Counting the levels of He⁺ beside an antiproton under −0.03125 at R = 8

An electron in ℝ³ has H = −½Δ − 2/r_A + 1/r_B in atomic units, with A and B fixed 8 apart. How many states, not counting spin, lie below E = −0.03125?

Intervals for energies are rounded outwards (lower ends down, upper ends up). The percentage comes from the printed numbers.

The united atom, of charge 1, has n < 4 there, or 1 + 4 + 9 = 14 states. Separate atoms, each shifted by the other charge over R, have 1 + 4 + 9 = 14 on A under −5/32. The classical phase space holds 31.8. None of this is a proof.

With ξ = (r_A+r_B)/8, η = (r_B−r_A)/8 and axial angular momentum ±m, 2r_Ar_B(H + 0.03125) splits into
X = −∂(ξ²−1)∂ + m²/(ξ²−1) + (ξ²−1) − 8ξ and Y = −∂(1−η²)∂ + m²/(1−η²) + (1−η²) − 24η.
Its positive prefactor keeps the number of negative directions, so each pair of eigenvalues with αᵢ + βⱼ < 0 is one level under −0.03125, whose united-atom name has l = j+m and n = i+l+1. On Laguerre and Legendre series X and Y are diagonal plus squares. Dropping all squares gives αᵢ ≥ 2(2i+m+1) − m²/4 − 20 and βⱼ ≥ l(l+1) − 24. Keeping the squares among the first N and L coefficients raises these floors, and setting the other coefficients to zero gives ceilings. That brackets the number of levels at each m:
N | L | m=0 | m=1 | m=2 | m=3 | m≥4 | states | time
0 | 0 | 0–47 | 0–36 | 0–24 | 0–15 | 0–10 | 0–217 | 1 ms
2 | 3 | 4–34 | 3–22 | 2–11 | 1–3 | 0 | 16–106 | 10 ms
3 | 5 | 7–22 | 5–11 | 3–6 | 1 | 0 | 25–58 | 10 ms
4 | 7 | 10–17 | 6–9 | 3–4 | 1 | 0 | 30–45 | 20 ms
5 | 9 | 11–16 | 6–8 | 3 | 1 | 0 | 31–40 | 20 ms
6 | 12 | 11–14 | 6–7 | 3 | 1 | 0 | 31–36 | 20 ms
8 | 16 | 11–12 | 6 | 3 | 1 | 0 | 31–32 | 30 ms
12 | 22 | 11 | 6 | 3 | 1 | 0 | 31 | 40 ms

Here are the eigenvalues, each certified to a unit in its last place, and the last β with which each α has a negative sum. All of them grow with m, so the first empty m ends the list.
m = 0: α = −13.22, −7.95, −2.98, 4.14, 13.06, 23.50, …; β = −17.34, −4.23, 7.41, 17.17, …. −13.22 pairs up to 7.41 (1sσ to 3dσ); −7.95 pairs up to 7.41 (2sσ to 4dσ); −2.98 pairs up to −4.23 (3sσ, 4pσ); 4.14 pairs up to −4.23 (4sσ, 5pσ); 13.06 pairs up to −17.34 (5sσ).
m = 1: α = −13.0, −6.8, −0.2, 8.0, 17.7, …; β = −10.2, 2.3, 13.3, …. −13.0 pairs up to 2.3 (2pπ, 3dπ); −6.8 pairs up to 2.3 (3pπ, 4dπ); −0.2 pairs up to −10.2 (4pπ); 8.0 pairs up to −10.2 (5pπ).
m = 2: α = −12.61, −5.39, 2.42, …; β = −2.36, 9.77, 20.86, …. −12.61 pairs up to 9.77 (3dδ, 4fδ); −5.39 pairs up to −2.36 (4dδ).
m = 3: α = −12.0, −3.9, …; β = 6.3, 18.6, …. −12.0 pairs up to 6.3 (4fφ).
m = 4: α = −11.3, …; β = 16.2, …. No sum is negative.
That makes exactly 11 + 2×(6 + 3 + 1) = 31 states.

Compared with the united atom, 4pσ, 4sσ, 4pπ, 4fδ, 4fφ, 4dσ, 4dδ, 4dπ, 5sσ, 5pσ and 5pπ have sunk below −0.03125. The last level in is 5pσ, in [−0.03141, −0.03140], and the first out is 5dδ, in [−0.03115, −0.03114]. Phase space was 2.6% too high.

At R = 16, X's last terms become 4(ξ²−1) − 16ξ, and Y's 4(1−η²) − 48η.
m = 0: α = −16.9, −10.9, −1.9, 9.8, 23.6, 39.3, …; β = −38.0, −18.3, −0.2, 16.2, 30.5, …. −16.9 pairs up to 16.2 (1sσ to 4fσ); −10.9 pairs up to −0.2 (2sσ to 4dσ); −1.9 pairs up to −0.2 (3sσ to 5dσ); 9.8 pairs up to −18.3 (4sσ, 5pσ); 23.6 pairs up to −38.0 (5sσ).
m = 1: α = −15.7, −7.4, 3.1, 16.0, 30.8, …; β = −27.5, −8.6, 8.8, 24.3, …. −15.7 pairs up to 8.8 (2pπ to 4fπ); −7.4 pairs up to −8.6 (3pπ, 4dπ); 3.1 pairs up to −8.6 (4pπ, 5dπ); 16.0 pairs up to −27.5 (5pπ).
m = 2: α = −14.0, −4.0, 8.0, 22.0, …; β = −16.5, 1.8, 18.5, …. −14.0 pairs up to 1.8 (3dδ, 4fδ); −4.0 pairs up to 1.8 (4dδ, 5fδ); 8.0 pairs up to −16.5 (5dδ).
m = 3: α = −12.0, −0.5, 12.7, …; β = −4.9, 13.0, …. −12.0 pairs up to −4.9 (4fφ); −0.5 pairs up to −4.9 (5fφ).
m = 4: α = −9.8, 2.9, …; β = 7.6, 25.3, …. −9.8 pairs up to 7.6 (5gγ).
m = 5: α = −7.5, …; β = 21.1, …. No sum is negative.
That makes exactly 13 + 2×(8 + 5 + 2 + 1) = 45 states. From R = 8, the list gains 4fπ, 4fσ, 5gγ, 5fφ, 5fδ, 5dδ, 5dπ and 5dσ.

At R = 32, X's last terms become 16(ξ²−1) − 32ξ, and Y's 16(1−η²) − 96η.
m = 0: α = −27.7, −15.2, 1.5, 21.4, 44.1, 69.0, 96.2, …; β = −80.6, −50.4, −22.1, 4.2, 28.4, …. −27.7 pairs up to 4.2 (1sσ to 4fσ); −15.2 pairs up to 4.2 (2sσ to 5fσ); 1.5 pairs up to −22.1 (3sσ to 5dσ); 21.4 pairs up to −22.1 (4sσ to 6dσ); 44.1 pairs up to −50.4 (5sσ, 6pσ); 69.0 pairs up to −80.6 (6sσ).
m = 1: α = −22.8, −7.8, 10.7, 32.0, 55.8, 82.0, …; β = −64.9, −35.6, −8.2, 17.1, 40.3, …. −22.8 pairs up to 17.1 (2pπ to 5gπ); −7.8 pairs up to −8.2 (3pπ to 5fπ); 10.7 pairs up to −35.6 (4pπ, 5dπ); 32.0 pairs up to −35.6 (5pπ, 6dπ); 55.8 pairs up to −64.9 (6pπ).
m = 2: α = −17.5, −0.5, 19.6, 42.4, 67.4, …; β = −48.7, −20.2, 6.3, 30.7, …. −17.5 pairs up to 6.3 (3dδ to 5gδ); −0.5 pairs up to −20.2 (4dδ, 5fδ); 19.6 pairs up to −20.2 (5dδ, 6fδ); 42.4 pairs up to −48.7 (6dδ).
m = 3: α = −12.0, 6.9, 28.5, 52.6, …; β = −32.0, −4.3, 21.4, …. −12.0 pairs up to −4.3 (4fφ, 5gφ); 6.9 pairs up to −32.0 (5fφ); 28.5 pairs up to −32.0 (6fφ).
m = 4: α = −6.3, 14.3, 37.3, …; β = −14.7, 12.3, …. −6.3 pairs up to −14.7 (5gγ); 14.3 pairs up to −14.7 (6gγ).
m = 5: α = −0.4, …; β = 3.3, …. No sum is negative.
That makes exactly 17 + 2×(12 + 8 + 4 + 2) = 69 states. From R = 8, the list gains 22 levels.